Local energies for a lattice exciton on a sawtooth ring of four triangles

The bonds ⟨ij⟩ are 1–2, 1–3, 1–7, 1–8, 2–3, 3–4, 3–5, 4–5, 5–6, 5–7, 6–7, 7–8. An electron hops with amplitude −t and a hole with −t′. They have energy U on the same site and V on bonded sites. Enclose the lowest eigenvalue E₀ for
  (a) t = 1; t′ = 2; U = −3; V = 0
  (b) t = 2; t′ = 3; U = −3; V = −1

Bounds are rounded outwards (lower ones down, upper ones up). Percentages come from the rounded numbers as printed.

(a) Let ψ depend on the particles' sites, in the order named. No off-diagonal element is positive, so by Perron–Frobenius some ground state is nonnegative and has every symmetry. Up to the site permutations (1 3 5 7)(2 4 6 8) and (1 3)(4 8)(5 7), the amplitudes (with their weights) are ψ₁ on [1,1] (4), ψ₂ on [1,2] (8), ψ₃ on [1,3] (8), ψ₄ on [1,4] (8), ψ₅ on [1,5] (4), ψ₆ on [2,1] (8), ψ₇ on [2,2] (4), ψ₈ on [2,4] (8), ψ₉ on [2,5] (8), ψ₁₀ on [2,6] (4). The weight w counts the configurations that share an amplitude. H is symmetric for the squared norm Σ wψ², and ⟨H⟩ = Σ wψ(Hψ)/Σ wψ². On the amplitudes, H acts as
  (Hψ)₁ = −3ψ₁ − 4ψ₂ − 6ψ₃ − 2ψ₆
  (Hψ)₂ = −2ψ₁ − ψ₂ − 2ψ₃ − ψ₄ − ψ₇ − ψ₈
  (Hψ)₃ = −3ψ₁ − 2ψ₂ − 2ψ₄ − 3ψ₅ − ψ₆ − ψ₉
  (Hψ)₄ = −ψ₂ − 2ψ₃ − ψ₄ − 2ψ₅ − ψ₈ − ψ₁₀
  (Hψ)₅ = −6ψ₃ − 4ψ₄ − 2ψ₉
  (Hψ)₆ = −ψ₁ − ψ₃ − 2ψ₆ − 2ψ₇ − 2ψ₈ − 2ψ₉
  (Hψ)₇ = −2ψ₂ − 4ψ₆ − 3ψ₇
  (Hψ)₈ = −ψ₂ − ψ₄ − 2ψ₆ − 2ψ₉
  (Hψ)₉ = −ψ₃ − ψ₅ − 2ψ₆ − 2ψ₈ − 2ψ₉ − 2ψ₁₀
  (Hψ)₁₀ = −2ψ₄ − 4ψ₉
The row sums are −15, −8, −12, −8, −12, −10, −9, −6, −10, −6, so E₀ ≥ −15 (Gershgorin).

For any positive ψ, the lowest level is a weighted average of the entry-by-entry ratios Hψ/ψ, as the overlap of ψ with that nonnegative ground state shows. So the least ratio is a lower bound (Barta), while ⟨H⟩ is an upper bound. ψ = (6, 3, 5, 3, 5, 3, 3, 2, 3, 2) gives Hψ = (−66, −33, −51, −30, −48, −33, −27, −18, −30, −18), with ratios −11, −11, −10.2, −10, −9.6, −11, −9, −9, −10, −9. The least gives E₀ ≥ −11, and ⟨H⟩ = (−1584 − 792 − 2040 − 720 − 960 − 792 − 324 − 288 − 720 − 144)/(144 + 72 + 200 + 72 + 100 + 72 + 36 + 32 + 72 + 16) = −41/4 = −10.25.

ψ = (16, 8, 12, 7, 11, 8, 7, 5, 7, 4) gives Hψ = (−168, −83, −126, −70, −114, −82, −69, −45, −71, −42), with ratios of about −10.5, −10.375, −10.5, −10, −10.36, −10.25, −9.86, −9, −10.14, −10.5. The least gives E₀ ≥ −21/2 = −10.5, and ⟨H⟩ = (−10752 − 5312 − 12096 − 3920 − 5016 − 5248 − 1932 − 1800 − 3976 − 672)/(1024 + 512 + 1152 + 392 + 484 + 512 + 196 + 200 + 392 + 64) ≤ −10.2930.

Hence −10.5 ≤ E₀ ≤ −10.2930, a gap of 2.8% of the trial energy's depth below the best unsymmetrized configuration (at −3). Numerically (uncertified) E₀ ≈ −10.3078, so the lower bound has 93% of the slack.

(b) Now
  (Hψ)₁ = −3ψ₁ − 6ψ₂ − 10ψ₃ − 4ψ₆
  (Hψ)₂ = −3ψ₁ − 3ψ₂ − 3ψ₃ − 2ψ₄ − 2ψ₇ − 2ψ₈
  (Hψ)₃ = −5ψ₁ − 3ψ₂ − ψ₃ − 3ψ₄ − 5ψ₅ − 2ψ₆ − 2ψ₉
  (Hψ)₄ = −2ψ₂ − 3ψ₃ − 2ψ₄ − 3ψ₅ − 2ψ₈ − 2ψ₁₀
  (Hψ)₅ = −10ψ₃ − 6ψ₄ − 4ψ₉
  (Hψ)₆ = −2ψ₁ − 2ψ₃ − 4ψ₆ − 3ψ₇ − 3ψ₈ − 3ψ₉
  (Hψ)₇ = −4ψ₂ − 6ψ₆ − 3ψ₇
  (Hψ)₈ = −2ψ₂ − 2ψ₄ − 3ψ₆ − 3ψ₉
  (Hψ)₉ = −2ψ₃ − 2ψ₅ − 3ψ₆ − 3ψ₈ − 3ψ₉ − 3ψ₁₀
  (Hψ)₁₀ = −4ψ₄ − 6ψ₉
The row sums are −23, −15, −21, −14, −20, −17, −13, −10, −16, −10, so E₀ ≥ −23.

ψ = (6, 3, 5, 3, 5, 3, 2, 2, 3, 2) gives Hψ = (−98, −56, −90, −50, −80, −55, −36, −30, −50, −30), with ratios of about −16.33, −18.67, −18, −16.67, −16, −18.33, −18, −15, −16.67, −15. The least gives E₀ ≥ −56/3 ≥ −18.6667, and ⟨H⟩ = (−2352 − 1344 − 3600 − 1200 − 1600 − 1320 − 288 − 480 − 1200 − 240)/(144 + 72 + 200 + 72 + 100 + 72 + 16 + 32 + 72 + 16) = −3406/199 ≤ −17.1155.

ψ = (16, 9, 14, 8, 13, 9, 7, 5, 8, 5) gives Hψ = (−278, −157, −244, −135, −220, −156, −111, −85, −135, −80), with ratios of about −17.375, −17.44, −17.43, −16.875, −16.92, −17.33, −15.86, −17, −16.875, −16. The least gives E₀ ≥ −157/9 ≥ −17.4445, and ⟨H⟩ = (−17792 − 11304 − 27328 − 8640 − 11440 − 11232 − 3108 − 3400 − 8640 − 1600)/(1024 + 648 + 1568 + 512 + 676 + 648 + 196 + 200 + 512 + 100) = −8707/507 ≤ −17.1735.

Hence −17.4445 ≤ E₀ ≤ −17.1735, a gap of 1.9% of the trial energy's depth below the best unsymmetrized configuration (at −3). Numerically E₀ ≈ −17.1841, so the lower bound has 96% of the slack.